Which cubic operators a lower bound can do without: the singlet CFNSi (SMILES N#C[Si]F) with its N–C bond stretched to 1.30 Å, in the valence orbitals of 6-31G

The singlet CFNSi (SMILES N#C[Si]F), with its N–C bond stretched from 1.15 to 1.30 Å. Its nuclei are fixed at these points, in Å:
N −0.26 −2.343 0
C −0.053 −1.06 0
Si 0.655 0.688 0
F −0.782 1.459 0
We keep 20 electrons in 16 localized RHF/6-31G valence orbitals, freeze 16 core electrons and leave out everything beyond the span of the intrinsic atomic orbitals (built on a minimal ANO-RCC basis). Filled in Hartree–Fock: 1 = sp(N), 2 = σ(N–C), 3 = π(N–C), 4 = πz(N–C), 5 = σ(C–Si), 6 = sp(Si), 7 = σ(Si–F), 8 = sp(F), 9 = p(F), 10 = pz(F). Empty: 11 = σ*(N–C), 12 = π*(N–C), 13 = πz*(N–C), 14 = σ*(C–Si), 15 = pz(Si), 16 = σ*(Si–F).

H is the Hamiltonian in these orbitals, defined by its integrals rounded to doubles, and E₀ is its lowest singlet energy, in this finite basis and not the continuum. Energies are in millihartree, measured from the Hartree–Fock energy, rounded to −480.53836 hartree. Hartree–Fock means the solution that our iterations reach, which need not be the lowest. Bounds are proved, rounding errors included, and other numbers are only computed. The bounds are rounded outwards, and the windows between them come from the printed numbers. A solve can stop short of its optimum, usually by under 0.1 millihartree, so two solves of the same program can differ slightly.

A lower bound L comes from a semidefinite program that writes H − L as a sum of squares, plus terms that vanish at this electron number and spin. The P, Q and G conditions supply the squares O†O in which O is a sum of terms a_p a_q (P), of terms a†_p a†_q (Q), or of terms a†_p a_q and a constant (G). The T2′ condition supplies (C + u)†(C + u) + (C + v)(C + v)†, whose three-body parts cancel. Here C is a sum of cubic terms a†_p a_q a_r, and u and v are sums of single annihilators. We use the doublet part of T2′, in which C has spin ½ and is a sum of terms E_pq a_r, where E_pq = a†_p↑ a_q↑ + a†_p↓ a_q↓. The dual program minimizes the energy over one- and two-electron density matrices that give the vanishing terms a zero mean and no allowed square a negative one. No real state need have these relaxed density matrices. A square's mean is a quadratic form in its coefficients, so each condition says that this form's matrix has no negative eigenvalue. To write it, we normal-order the terms with respect to Hartree–Fock, and count distinct products of spin-orbital operators as orthonormal.

An upper bound comes from a trial state, for which we try two or more choices of orbitals and starting point, suggested by a rough solve with T2′, and keep the most promising. Apart from the bound, we compute the state's second-order perturbation correction, from a random sample of its terms if there are too many to sum.

A selected-CI trial state of about 2 million determinants in localized orbitals gives E₀ ≤ −213.0, and second-order perturbation theory would lower its energy by less than 0.01. P, Q and G give E₀ ≥ −264.5, so the window between the bounds is 51.5 wide.

The whole T2′ matrix has rows for 16³ = 4096 index triples pqr. It gives E₀ ≥ −216.1, a window of 3.1. We now shrink it. Each round tries removing each of several sets of triples, solves again, and keeps the removal that loses least per triple. We stop after 11 rounds, or sooner if we have lost 40% of the whole matrix's gain or have fewer than four candidates.

We sort the orbitals into classes: n = 1, 6, 8–10 (filled, on one atom); f = 2–5, 7 (other filled); e = 11–16 (empty). A pattern such as e†ne stands for the terms a†_p a_q a_r with p in e, one of q and r in n and the other in e.

Two measures of a set come from the present certificate, before any new solve. Its weight is its share of the squared coefficients of all the cubic terms. Its deletion cost is the mean that the squares would have at the relaxed density matrices, where they now vanish, if we just deleted those terms.

We consider the patterns with a class for every index. A round's candidates are those that hold between 5% and 60% of the remaining triples, counting as one any that would remove the same triples. We measure them all, or a random 50 if there are more. If there are more than eight, we try the five with the lowest ratio of deletion cost to (triples removed)^1.5, and three others at random.

Round 1, with 4096 triples. We try 8 of the 10 candidates.
set | triples | weight | deletion cost
n†nf | 250 | 11% | 3.5
n†ne | 300 | 25% | 8.7
n†fe | 300 | 3.0% | 1.4
f†nf | 250 | 3.2% | 2.6
f†fe | 300 | 13% | 12.5
e†ne | 360 | 3.5% | 3.8
e†fe | 360 | 7.9% | 9.9
e†ee | 216 | 10% | 12.2
Losses (here and below, from the unrounded bounds), smallest first: f†nf 0.36, n†nf 0.43, n†fe 0.45, e†ne 0.78, n†ne 0.95, e†ee 1.4, f†fe 1.8, e†fe 2.1.
We remove f†nf, which leaves E₀ ≥ −216.5, a window of 3.5.

Round 2, with 3846 triples. We try 8 of the 9 candidates.
set | triples | weight | deletion cost
n†nf | 250 | 11% | 3.7
n†ne | 300 | 28% | 10.2
n†fe | 300 | 3.8% | 2.1
f†ne | 300 | 4.1% | 4.5
f†fe | 300 | 15% | 15.1
e†nf | 300 | 0.4% | 11.4
e†ne | 360 | 2.1% | 2.2
e†fe | 360 | 7.2% | 10.0
Losses, smallest first: f†ne 0.35, n†nf 0.48, e†ne 0.68, n†fe 0.72, n†ne 1.1, e†nf 2.0, e†fe 2.1, f†fe 2.2.
We remove f†ne, which leaves E₀ ≥ −216.8, a window of 3.8.

Round 3, with 3546 triples. We try 8 of the 10 candidates.
set | triples | weight | deletion cost
n†nf | 250 | 12% | 3.9
n†fe | 300 | 3.9% | 2.0
n†ee | 180 | 0.6% | 16.2
f†ee | 180 | 1.6% | 48.7
e†nf | 300 | 0.2% | 6.8
e†ne | 360 | 2.3% | 2.1
e†fe | 360 | 8.0% | 11.0
e†ee | 216 | 12% | 14.1
Losses, smallest first: n†nf 0.52, n†fe 0.78, e†ne 0.78, e†ee 1.7, n†ee 1.8, e†fe 2.3, f†ee 2.7, e†nf 3.1.
We remove n†nf, which leaves E₀ ≥ −217.3, a window of 4.3.

Round 4, with 3296 triples. We try 8 of the 9 candidates.
set | triples | weight | deletion cost
n†ne | 300 | 35% | 12.4
n†fe | 300 | 4.3% | 1.9
f†fe | 300 | 20% | 18.6
f†ee | 180 | 2.1% | 62.8
e†nf | 300 | 0.2% | 5.4
e†ne | 360 | 1.7% | 1.3
e†fe | 360 | 7.0% | 13.3
e†ee | 216 | 15% | 18.1
Losses, smallest first: e†ne 0.78, n†fe 0.93, n†ne 2.4, e†ee 2.6, e†fe 2.7, f†fe 3.1, e†nf 3.2, f†ee 3.9.
We remove e†ne, which leaves E₀ ≥ −218.1, a window of 5.1.

Round 5, with 2936 triples. We try 8 of the 10 candidates.
set | triples | weight | deletion cost
n†ne | 300 | 35% | 14.7
n†fe | 300 | 6.1% | 2.3
f†ee | 180 | 2.0% | 57.4
e†nn | 150 | 0.2% | 5.4
e†nf | 300 | 0.2% | 5.7
e†ff | 150 | 1.3% | 38.7
e†fe | 360 | 7.1% | 12.3
e†ee | 216 | 17% | 19.6
Losses, smallest first: n†fe 1.3, e†nn 2.2, n†ne 2.8, e†fe 3.1, e†ee 3.4, e†nf 3.9, f†ee 4.5, e†ff 4.5.
We remove n†fe, which leaves E₀ ≥ −219.4, a window of 6.4.

Round 6, with 2636 triples. We try 8 of the 9 candidates.
set | triples | weight | deletion cost
n†ne | 300 | 32% | 13.1
n†ee | 180 | 0.5% | 11.8
f†fe | 300 | 23% | 19.5
e†nn | 150 | 0.2% | 5.4
e†nf | 300 | 0.2% | 5.2
e†ff | 150 | 1.5% | 39.0
e†fe | 360 | 8.5% | 13.1
e†ee | 216 | 16% | 18.5
Losses, smallest first: e†nn 2.3, n†ne 2.8, n†ee 2.9, e†ee 3.6, e†fe 3.7, f†fe 4.1, e†nf 4.5, e†ff 4.9.
We remove n†ne, which leaves E₀ ≥ −222.2, a window of 9.2.

Round 7, with 2336 triples. We try 8 of the 12 candidates.
set | triples | weight | deletion cost
n†nn | 125 | 13% | 1.6
n†ff | 125 | 2.3% | 0.31
n†ee | 180 | 0.7% | 8.9
f†nn | 125 | 2.1% | 0.71
f†ee | 180 | 3.4% | 43.0
e†nf | 300 | 0.4% | 5.5
e†fe | 360 | 17% | 13.2
e†ee | 216 | 12% | 6.5
Losses, smallest first: n†ff 0.26, f†nn 0.48, n†nn 1.4, n†ee 2.4, e†ee 3.3, e†fe 3.8, f†ee 4.2, e†nf 6.0.
We remove n†ff, which leaves E₀ ≥ −222.5, a window of 9.5.

Round 8, with 2211 triples. We try 8 of the 11 candidates.
set | triples | weight | deletion cost
n†nn | 125 | 14% | 1.7
n†ee | 180 | 0.7% | 8.4
f†nn | 125 | 2.3% | 0.75
f†ee | 180 | 3.4% | 42.2
e†nn | 150 | 0.5% | 5.8
e†nf | 300 | 0.5% | 5.5
e†fe | 360 | 17% | 12.9
e†ee | 216 | 12% | 6.5
Losses, smallest first: f†nn 0.49, n†nn 1.5, n†ee 2.7, e†nn 3.4, e†ee 3.4, e†fe 3.8, f†ee 4.3, e†nf 6.0.
We remove f†nn, which leaves E₀ ≥ −223.0, a window of 10.0.

Round 9, with 2086 triples. We try 8 of the 10 candidates.
set | triples | weight | deletion cost
n†nn | 125 | 13% | 1.5
n†ee | 180 | 0.7% | 8.2
f†fe | 300 | 32% | 14.0
e†nn | 150 | 0.5% | 5.8
e†nf | 300 | 0.5% | 5.4
e†ff | 150 | 3.7% | 42.7
e†fe | 360 | 16% | 10.9
e†ee | 216 | 14% | 6.8
Losses, smallest first: n†nn 1.6, n†ee 3.1, e†fe 3.6, e†nn 3.6, e†ee 3.6, e†ff 4.3, f†fe 4.7, e†nf 5.9.
We remove e†fe, which leaves E₀ ≥ −226.6, a window of 13.6.

Round 10, with 1726 triples. We try 8 of the 9 candidates.
set | triples | weight | deletion cost
n†nn | 125 | 13% | 1.2
n†ee | 180 | 0.7% | 7.4
f†ff | 125 | 2.4% | 0.49
f†fe | 300 | 53% | 22.0
f†ee | 180 | 3.5% | 35.9
e†nn | 150 | 0.6% | 6.3
e†nf | 300 | 0.5% | 5.0
e†ee | 216 | 24% | 11.8
Losses, smallest first: f†ff 0.69, n†nn 1.5, n†ee 3.6, e†nn 4.1, e†ee 6.1, e†nf 6.6, f†fe 8.4, f†ee 8.4.
We remove f†ff, which leaves E₀ ≥ −227.3, a window of 14.3.

Round 11, with 1601 triples.
set | triples | weight | deletion cost
n†nn | 125 | 13% | 1.2
n†ee | 180 | 0.8% | 7.3
f†fe | 300 | 56% | 21.1
f†ee | 180 | 3.5% | 34.3
e†nn | 150 | 0.7% | 6.5
e†nf | 300 | 0.5% | 5.0
e†ff | 150 | 2.9% | 29.1
e†ee | 216 | 23% | 10.2
Losses, smallest first: n†nn 1.5, n†ee 3.6, e†nn 4.2, e†ff 5.9, e†ee 6.4, e†nf 6.7, f†ee 9.7, f†fe 9.9.
We remove n†nn, which leaves E₀ ≥ −228.8, a window of 15.8.

Of the 48.4 that the whole matrix gains over P, Q and G, 80% of the triples keep 98%, 64% of the triples keep 93% and 36% of the triples keep 74%.